Temple and Lehmann bounds for a harmonic trap with a Gaussian plug in the s wave

In the continuum in three dimensions, H = −½∇² + V(r) (ħ = 1, unit mass), with V(r) = r²/2 + 20e^(−2r²). Bound the lowest level E with ℓ = 0, using N-term polynomials in r times r e^(−0.8r) or in r² times r e^(−0.2r²) as reduced radial functions. Errors are relative to the kinetic energy.

Bounds are rounded outwards (lower ones down, upper ones up), and Temple's parameter ρ is rounded down. Errors and the gap come from the printed numbers.

Temple's bound, E ≥ ⟨H⟩ − σ²/(ρ − ⟨H⟩) with σ² = ⟨H²⟩ − ⟨H⟩², follows from (H − E)(H − ρ) ≥ 0. It needs a ρ above ⟨H⟩ and no higher than the rest of this sector's spectrum. Interval arithmetic shows V ≥ 0.107 + 0.474338r². That harmonic potential, a constant plus ½[b²r²] with b = 0.974, adds ½[b(4n + 3)] to that constant for n nodes. It therefore has its second level at 0.107 + ½[0.974·7] ≈ 3.5160, so take ρ = 3.516. For reference, node counting gives 2.7084 < E < 2.7085, with a kinetic energy near 0.643. The tables give the N-term Ritz upper bound, that state's variance and Temple bound, and Lehmann's lower bound. Brackets give errors from the middle of the node count's interval.

For u = r e^(−0.8r), Hu/u = 0.8/r − 0.32 + 0.5r² + 20e^(−2r²). ⟨1/r⟩ = 4/5 = 0.8, ⟨r²⟩ = 75/16 = 4.6875 and ⟨e^(−2r²)⟩ ≈ 0.1022347, so ⟨H⟩ ≈ 4.70844. The square is 0.64/r² − 0.512/r + 0.1024 + 0.8r − 0.32r² + 0.25r⁴ + 32e^(−2r²)/r − 12.8e^(−2r²) + 20r²e^(−2r²) + 400e^(−4r²), so ⟨H²⟩ ≈ 0.82 − 0.41 + 0.10 + 1.50 − 1.50 + 13.73 + 6.80 − 1.31 + 1.01 + 19.70 ≈ 40.44 and σ² ≈ 18.27. As ⟨H⟩ isn't below ρ, there is no lower bound yet.
With u normalized and ru added, the matrices of 1, H and H² are S ≈ [[1, 1.875], [1.875, 4.6875]], H ≈ [[4.70844, 8.83088], [8.83088, 28.9767]] and G ≈ [[40.4424, 69.9716], [69.9716, 307.896]]. From the unrounded entries, Ritz's equation is λ² − 15.3017λ + 49.8779 ≈ 0.
N | Ritz | its σ² | its Temple bound | Lehmann
1 | 4.71 (311%) | 18.3 | none | none
2 | 4.71 (311%) | 18.3 | none | none
3 | 3.84 (176%) | 12.0 | none | none
4 | 3.2274 (81%) | 8.31 | −25.6 (4400%) | −18.1 (3240%)
6 | 3.076 (57%) | 6.97 | −12.8 (2410%) | −8.3 (1710%)
8 | 2.896 (29%) | 5.42 | −5.85 (1330%) | −0.09 (435%)
At N = 8 (1.3 s), the Ritz state's innermost 1% of probability carries 8% of σ², and its outermost 1% carries 83%.

For u = r e^(−0.2r²), Hu/u = 0.6 + 0.42r² + 20e^(−2r²). ⟨r²⟩ = 15/4 = 3.75 and ⟨e^(−2r²)⟩ = √6/36 ≈ 0.0680414, so ⟨H⟩ ≈ 3.53583. The square is 0.36 + 0.504r² + 0.1764r⁴ + 24e^(−2r²) + 16.8r²e^(−2r²) + 400e^(−4r²), so ⟨H²⟩ ≈ 0.3600 + 1.8900 + 4.1344 + 1.6330 + 0.7144 + 10.9640 ≈ 19.696 and σ² ≈ 7.194. As ⟨H⟩ isn't below ρ, there is no lower bound yet.
Adding r²u gives S ≈ [[1, 3.75], [3.75, 23.4375]], H ≈ [[3.53583, 12.9443], [12.9443, 108.581]] and G ≈ [[19.6959, 54.5888], [54.5888, 613.111]]. From the unrounded entries, Ritz's equation is λ² − 10.0662λ + 23.0795 ≈ 0.
N | Ritz | its σ² | its Temple bound | Lehmann
1 | 3.536 (129%) | 7.19 | none | none
2 | 3.533 (128%) | 6.82 | none | none
3 | 3.232 (81%) | 3.53 | −9.2 (1850%) | −7.3 (1560%)
4 | 2.9681 (40%) | 1.779 | −0.28 (465%) | 0.77 (301%)
6 | 2.756 (7.4%) | 0.462 | 2.148 (87%) | 2.364 (54%)
8 | 2.719 (1.6%) | 0.173 | 2.501 (32%) | 2.547 (25%)
At N = 8 (80 ms), the Ritz state's innermost 1% of probability carries 46% of σ², and its outermost 1% carries 24%. The node count's ρ = 4.99 would take Lehmann's bound to 2.679 (4.6%).

With ρ = 3.516, the tables give at best 2.547 ≤ E ≤ 2.719, a gap of 27%.